Zero-point energy of ¹³⁸Ba¹H⁻ from local energies

The ¹Σ⁺ state of ¹³⁸Ba¹H⁻, not rotating, is modelled in cm⁻¹ on the whole line by

H = −16.85 d²/dx² + V, V = 14400y² − 400y³ + 300y⁴, y = 1 − e⁻ˣ < 1.

Here x = 1(r − 2.346) for a bond length r in Å, and the reduced mass 1.0005 u gives the kinetic coefficient K = 16.85. V was fitted to CCSD(T)/def2-TZVPPD energies from 1.87 to 3.33 Å (rms error 8 cm⁻¹ about its unrounded minimum) and made to keep a single well outside that range; the rounded numbers define H.

Enclose the lowest eigenvalue E₀, and test the spectroscopic formulas for ¹³⁸Ba¹H⁻ against it. All claims are about this model, not about experiment.

Bounds, including any figure marked "at least", are rounded outwards (lower ones down, upper ones up). Slacks and percentages come from the printed numbers.

Expanding, V = 14400(x² − 1.028x³ + 0.6458x⁴ + …). Perturbation theory then gives levels Y₀₀ + ωₑ(v + ½) − ωₑxₑ(v + ½)², with ωₑ = 2√(16.85·14400) = 985.17004, ωₑxₑ = 17.04990 and Dunham's constant Y₀₀ = 0.18730.

A Morse curve D(y − η)² has levels (2v + 1)√(KD)(1 − η) − K(v + ½)². With D = 14266 and η = 0, V minus that curve is about 134y² − 400y³ + 300y⁴, which is at least 0 (lowest at y = 0.000). So

E₀ ≥ √(16.85·14266) − 16.85/4 ≥ 486.0.

For A = d/dx + W(y), H = K A†A + U with U = V − KW² + K(1 − y)dW/dy, so E₀ ≥ min U. A linear W repeats the Morse comparison. A term wy² in W would cancel the −400y³ at w ≈ −0.406, and keeps U bounded below for |w| < √(300/16.85) = 4.22. Take

W = −0.51386 + 29.25y − 0.405y²,
U ≈ 488.413 + 0.01365y − 9.593y² − 0.7814y³ + 297.2y⁴.

U has minima 488.336 at y = −0.126 and 488.336 at y = 0.128, so E₀ ≥ 488.33. That removes 93% of the Morse bound's slack. It is still 0.18 under the best upper bound below, 488.506222. In an uncertified grid solution the discarded K⟨A†A⟩ accounts for 0.00018 cm⁻¹, and the rest is the mean of U above the bound.

From above, take φ = exp(−28.78x − 29.3e⁻ˣ). Integrating by parts, 58.6⟨yⁿ⁺¹⟩ = (1.04 − n)⟨yⁿ⟩ + n⟨yⁿ⁻¹⟩, so ⟨y⟩ = 0.01775, ⟨y²⟩ = 0.017076961, ⟨y³⟩ = 0.00032596 and ⟨y⁴⟩ = 0.00086334. The kinetic energy is 16.85·28.78/2, and

E₀ ≤ ⟨H⟩ ≈ 242.47150 + 245.90823 − 0.13038 + 0.25900, at most 488.5084.

The local energy Hφ/φ ≈ 489.15 + 19.75y − 65.56y² − 400y³ + 300y⁴ has variance σ² = 6.1025. Also V ≥ 14270y² − 2, which puts E₁ above 1431. Temple's inequality, E₀ ≥ ⟨H⟩ − σ²/(E₁ − ⟨H⟩), then lowers ⟨H⟩ by 6.1025/(1431 − 488.5084) ≈ 0.00647, to E₀ ≥ 488.5018.

Now multiply φ by a polynomial F(y). Any positive ψ gives Barta's bound E₀ ≥ min Hψ/ψ, which is the factorization with W = −ψ′/ψ; a linear program chooses F for it. Temple's bound uses the F of lowest energy (Ritz's). Each slack is the distance below 488.506222, relative to the anharmonic shift |E₀ − ωₑ/2| = 4.08.

degree ≤ | Barta | slack | Temple | slack | Ritz (upper) | time
0 | 343.3 | 3560% | 488.5018 | 0.11% | 488.5084 | 200 ms
2 | none better | – | 488.5014 | 0.12% | 488.5083 | 400 ms
4 | none better | – | 488.506218 | 9.8×10⁻⁵% | 488.506223 | 500 ms
6 | none better | – | 488.506221 | 2.5×10⁻⁵% | 488.506222 | 900 ms
8 | none better | – | 488.506221 | 2.5×10⁻⁵% | 488.506222 | 1.7 s

As x → ∞ (y → 1) the local energy tends to V(1) − Kp² = 14300 − 16.85·28.78² = 343.34046 for every F that is positive at y = 1, because φ decays faster than the true state. No Barta bound of this form can pass that value.

No Barta bound in the table passes Temple's for φ alone. For ¹³⁸Ba¹H⁻ the best enclosure is 488.506221 ≤ E₀ ≤ 488.506222 cm⁻¹. Hence ωₑ/2 = 492.59 is too high by at least 4.0, ωₑ/2 − ωₑxₑ/4 = 488.323 is too low by at least 0.18 and ωₑ/2 − ωₑxₑ/4 + Y₀₀ = 488.50985 is too high by at least 0.0036.

Gaps and ratios use the printed bounds unless stated. Intermediate decimals and uncertified values are each rounded from full precision. The final lower bound is the table's at degree 6, and the worked certificates are lower rungs.